The order of the low levels of two electrons on charges 1/2, 3/2, 3/2, 3/2 and 3/2 (centred tetrahedron, R = 1.5 bohr)

Two electrons move in the continuum around fixed point charges: X(2), X(3), X(4) and X(5) form a regular tetrahedron, at a distance R from X(1) at its centre, where R = 1.5. In atomic units Ĥ = h₁ + h₂ + 1/r₁₂, with h = −∇²/2 − (1/2)/r_X(1) − (3/2)/r_X(2) − (3/2)/r_X(3) − (3/2)/r_X(4) − (3/2)/r_X(5). Energies omit the Coulomb energy among the centres, 4·(3/4)/1.5 + 6·(9/4)/2.4495 ≈ 7.511. The point group is Td, with X(1) at (0, 0, 0) and X(2) at (0.87, 0.87, 0.87) and the others placed by symmetry. Levels are numbered 1¹A₁, 2¹A₁, … in each sector. How much of their order can be proved?

Bounds are rounded outwards (lower ones down, upper ones up). Gaps come from the printed numbers.

The states of h below −1.05 are counted by the eigenvalues above 1 of its Birman–Schwinger kernel. Expanding that in 1425 Sturmians, with a bound on the rest, shows that eigenvalue number 27 is at most 0.965, so there are only 26: 4×a₁ + 5×t₂ + 2×e + t₁. Gaussian orbitals |i⟩ approximate those, and 2×a₁ + t₂ + e more allow for correlation. Bounds on their residuals prove h ≥ Σ eᵢ|i⟩⟨i| − 1.05(1 − P), where P projects on all 33. These are the main ones used below, with their radius about the centre of charge, their mean inverse distance from each kind of centre (which shows where they sit) and their e:

orbital | √⟨r²⟩ | ⟨1/r_X(1)⟩ | ⟨1/r_X(2)⟩ | e
1a₁ | 1.34 | 1.03 | 0.70 | −3.843
1t₂ | 1.70 | 0.68 | 0.74 | −3.142
2a₁ | 2.11 | 0.92 | 0.56 | −2.172
2t₂ | 2.13 | 0.56 | 0.52 | −2.050
1e | 2.4 | 0.50 | 0.46 | −1.856
3a₁ | 2.8 | 0.45 | 0.49 | −1.559
3t₂ | 3.2 | 0.42 | 0.38 | −1.549

Without repulsion a configuration has its bare energy, the sum of its e. A state with an electron outside P is only known to lie above −3.843 − 1.05 = −4.893, a ceiling on every bound from these orbitals. Bazley's projection restores part of the repulsion: by Cauchy–Schwarz, 1/r₁₂ is at least the operator that is (Q r₁₂ Q)⁻¹ on a set Q of configurations and 0 elsewhere, so that replacement lowers every level. Here Q holds all 1089 products, and the true Ĥ in the same space gives upper bounds (36 s). Each gap is relative to the level's distance below the one-electron ion at −3.842.

level | leading configuration (uncertified) | its bare energy | lower | upper | gap
1¹A₁ | (1a₁)² 96% | −3.843 − 3.843 = −7.686 | −7.047 | −7.023 | 0.75%
1³T₂ | 1a₁ 1t₂ 99% | −3.843 − 3.142 = −6.985 | −6.521 | −6.508 | 0.49%
1¹T₂ | 1a₁ 1t₂ 89% | −3.843 − 3.142 = −6.985 | −6.366 | −6.328 | 1.5%
1³T₁ | (1t₂)² 99% | −3.142 − 3.142 = −6.284 | −5.857 | −5.843 | 0.70%
1¹E | (1t₂)² 97% | −3.142 − 3.142 = −6.284 | −5.855 | −5.841 | 0.70%
2¹T₂ | (1t₂)² 69% | −3.142 − 3.142 = −6.284 | −5.664 | −5.605 | 3.3%
2¹A₁ | (1t₂)² 66% | −3.142 − 3.142 = −6.284 | −5.590 | −5.506 | 5.0%
1³A₁ | 1a₁ 2a₁ 97% | −3.843 − 2.172 = −6.015 | −5.562 | −5.544 | 1.1%
2³T₂ | 1a₁ 2t₂ 97% | −3.843 − 2.050 = −5.893 | −5.448 | −5.431 | 1.1%
3¹A₁ | 1a₁ 2a₁ 62% | −3.843 − 2.172 = −6.015 | −5.416 | −5.374 | 2.7%
3¹T₂ | 1a₁ 2t₂ 77% | −3.843 − 2.050 = −5.893 | −5.383 | −5.336 | 3.1%
1³E | 1a₁ 1e 97% | −3.843 − 1.856 = −5.699 | −5.283 | −5.268 | 1.1%
2¹E | 1a₁ 1e 92% | −3.843 − 1.856 = −5.699 | −5.262 | −5.241 | 1.5%
3³T₂ | 1a₁ 3t₂ 98% | −3.843 − 1.549 = −5.392 | −5.069 | −5.033 | 3.0%
4¹T₂ | 1a₁ 3t₂ 85% | −3.843 − 1.549 = −5.392 | −5.060 | −5.013 | 4.0%
2³A₁ | 1a₁ 3a₁ 88% | −3.843 − 1.559 = −5.402 | −5.038 | −5.014 | 2.0%
4¹A₁ | 1a₁ 3a₁ 78% | −3.843 − 1.559 = −5.402 | −5.020 | −4.987 | 2.9%

The same calculation puts every other level at −4.893 or above, so exactly 4·1 + 2·2 + 6·3 + 1·6 + 4·9 = 68 states lie lower, counting each level's spin and spatial degeneracy. The proved order is 1¹A₁ < 1³T₂ < 1¹T₂ < {1³T₁, 1¹E} < 2¹T₂ < {2¹A₁, 1³A₁} < 2³T₂ < {3¹A₁, 3¹T₂} < 1³E < 2¹E < {3³T₂, 4¹T₂, 2³A₁, 4¹A₁}, with chains of overlapping enclosures in braces. Within braces, 3³T₂ lies below 4¹A₁. Repulsion puts 2³T₂ below 3¹A₁, although 1a₁ 2t₂ starts 0.122 above 1a₁ 2a₁.

Separate Temple–Lehmann bounds with correlated Gaussians narrow 1¹A₁ to [−7.0272181, −7.0271437], 1³T₂ to [−6.5098189, −6.5097731] and 1¹T₂ to [−6.335887, −6.335741].

Where one configuration makes up at least half of both a triplet and a singlet of the same symmetry, the best of these enclosures test Hund's rule. The means are those of the pure configuration in each spin:

configuration | levels | ⟨r₁₂⟩ | ⟨1/r₁₂⟩ | singlet − triplet | lower level
1a₁ 1t₂ | 1³T₂, 1¹T₂ | 2.30, 1.73 | 0.488, 0.768 | [0.1738861, 0.1740779] | triplet
1a₁ 2a₁ | 1³A₁, 3¹A₁ | 2.35, 2.21 | 0.494, 0.684 | [0.128, 0.188] | triplet
1a₁ 2t₂ | 2³T₂, 3¹T₂ | 2.39, 2.30 | 0.482, 0.562 | [0.048, 0.112] | triplet
1a₁ 1e | 1³E, 2¹E | 2.55, 2.51 | 0.453, 0.502 | [0.006, 0.042] | triplet
1a₁ 3t₂ | 3³T₂, 4¹T₂ | 3.27, 3.25 | 0.362, 0.404 | [−0.027, 0.056] | undecided
1a₁ 3a₁ | 2³A₁, 4¹A₁ | 2.90, 2.89 | 0.410, 0.449 | [−0.006, 0.051] | undecided